Effective mass along ∇x from the ground state's density, in an orthorhombic lattice with space group Pbcm

In the infinite continuum, H = −∇² + (∇²√ρ)/√ρ has ground state √ρ, where

ρ = 1 − 0.4 C₁ − 0.35 C₂ − 0.5 C₃
C₁ = cos x
C₂ = sin x sin y
C₃ = sin x cos y sin z

The coordinates are the phases of the reciprocal basis vectors, in which ∇² = ∂x² + 1.5∂y² + 0.5∂z². For small k along ∇x the lowest band is φ|k|². Bound φ = m/m*, which is also a mean-field condensate's superfluid fraction at this density.

Bounds are rounded outwards (lower ones down, upper ones up). Percentages come from the printed numbers.

For periodic u, the state √ρ exp(iκ(x + u)) has energy κ²J, where J = ⟨ρ|∇(x + u)|²⟩ is a mean over the cell. The best u is exact to order κ², so φ = min J. Subdividing the cell proves 0.27 ≤ ρ ≤ 1.73, so φ ≥ 0.27. By Cauchy–Schwarz, any conserved current also gives a lower bound. A uniform one gives φ ≥ 1/⟨1/ρ⟩ ≥ 0.83, and straight streamlines (Leggett) the mean of each line's harmonic mean, φ ≥ 0.84. At fixed x, ρ averages to 1 − 0.4 cos x, so the best u(x) gives the harmonic mean of that, φ ≤ 0.92.

Any u has a residual r = ∇·ρ∇(x + u), and correcting it would lower J by exactly ⟨r (−∇·ρ∇)⁻¹ r⟩. Replacing ρ there by its extremes puts the minimum between J − R/0.27 and J − R/1.73, where R = ⟨r (−∇²)⁻¹ r⟩. These twelve waves are needed, with −∇²f = tf:

wave | t | mean square
f₁ = sin x | 1 | 1/2
f₂ = cos x sin y | 2.5 | 1/4
f₃ = cos x cos y sin z | 3 | 1/8
f₄ = sin y | 1.5 | 1/2
f₅ = cos y sin z | 2 | 1/4
f₆ = sin 2x | 4 | 1/2
f₇ = cos 2x sin y | 5.5 | 1/4
f₈ = cos 2x cos y sin z | 6 | 1/8
f₉ = sin 2x cos 2z | 6 | 1/4
f₁₀ = sin 2x cos 2y | 10 | 1/4
f₁₁ = sin 2x sin 2y sin z | 10.5 | 1/8
f₁₂ = sin 2x cos 2y cos 2z | 12 | 1/8

∇x·∇C₁ = −f₁, ∇x·∇C₂ = f₂ and ∇x·∇C₃ = f₃. So u = 0 has r = 0.4 f₁ − 0.35 f₂ − 0.5 f₃ and R = 0.4²×(1/2)/1 + 0.35²×(1/4)/2.5 + 0.5²×(1/8)/3 ≈ 0.1027, giving 0.61 ≤ φ ≤ 0.95, which gains nothing from below. Next vary u in f₁, f₂ and f₃.

−∇·(C₁∇f₁) = f₆
−∇·(C₂∇f₁) = −f₇
−∇·(C₃∇f₁) = −f₈
−∇·(C₁∇f₂) = (3/4) f₄ + (7/4) f₇
−∇·(C₂∇f₂) = (1/2) f₆ − (5/4) f₁₀
−∇·(C₃∇f₂) = (5/4) f₁₁
−∇·(C₁∇f₃) = f₅ + 2 f₈
−∇·(C₂∇f₃) = (11/8) f₁₁
−∇·(C₃∇f₃) = (1/4) f₆ − (3/8) f₉ + (5/8) f₁₀ − (3/4) f₁₂

With coefficients c₁, c₂ and c₃, J = 1 − 0.4 c₁ + 0.175 c₂ + 0.125 c₃ + 0.5 c₁² + 0.625 c₂² + 0.375 c₃². Near its minimum, u = 0.4 f₁ − 0.14 f₂ − 0.17 f₃ has J ≈ 0.8973 and
r = 0.01 f₃ − 0.042 f₄ − 0.068 f₅ + 0.11425 f₆ − 0.238 f₇ − 0.336 f₈ + 0.031875 f₉ + 0.008125 f₁₀ − 0.1693125 f₁₁ + 0.06375 f₁₂.
Then R ≈ 0.00816 (its largest parts being 32% from f₇, 29% from f₈ and 20% from f₆), so 0.867 ≤ φ ≤ 0.893. The best u has the symmetry of ∇x·∇ρ, and all such waves up to a cutoff give:

symmetrized waves in u | J ≤ | φ ≥ | φ ≤ | width/(1 − φ) | time
6 with t ≤ 3 | 0.897 | 0.869 | 0.892 | 20% | 0.9 ms
15 with t ≤ 7 | 0.8890 | 0.8849 | 0.8884 | 3.1% | 0.7 ms
34 with t ≤ 13.5 | 0.88801 | 0.88701 | 0.88786 | 0.76% | 0.9 ms
75 with t ≤ 22.5 | 0.887700 | 0.887624 | 0.887689 | 0.058% | 6 ms
166 with t ≤ 39.5 | 0.8876747 | 0.8876685 | 0.8876737 | 0.0046% | 7 ms
367 with t ≤ 68 | 0.88767254 | 0.88767237 | 0.88767252 | 0.00013% | 17 ms

So 1.12654157 ≤ m*/m ≤ 1.12654177. Second order in ρ − 1 gives 1 − 0.1027, which is provably too high, by about 8.6% of 1 − φ. Along ∇y, φ lies in [0.962, 0.963], so that direction is lighter. Along ∇z, φ lies in [0.994, 0.995], so that direction is lighter.

Changing the modulation gives:

ρ | second order | certified φ
1 − 0.2 C₁ − 0.175 C₂ − 0.25 C₃ | 0.974 | [0.973, 0.974]
1 − 0.35 C₂ − 0.5 C₃ | 0.977 | [0.976, 0.977]
1 − 0.4 C₁ − 0.5 C₃ | 0.910 | [0.903, 0.904]
1 − 0.4 C₁ − 0.35 C₂ | 0.908 | [0.901, 0.902]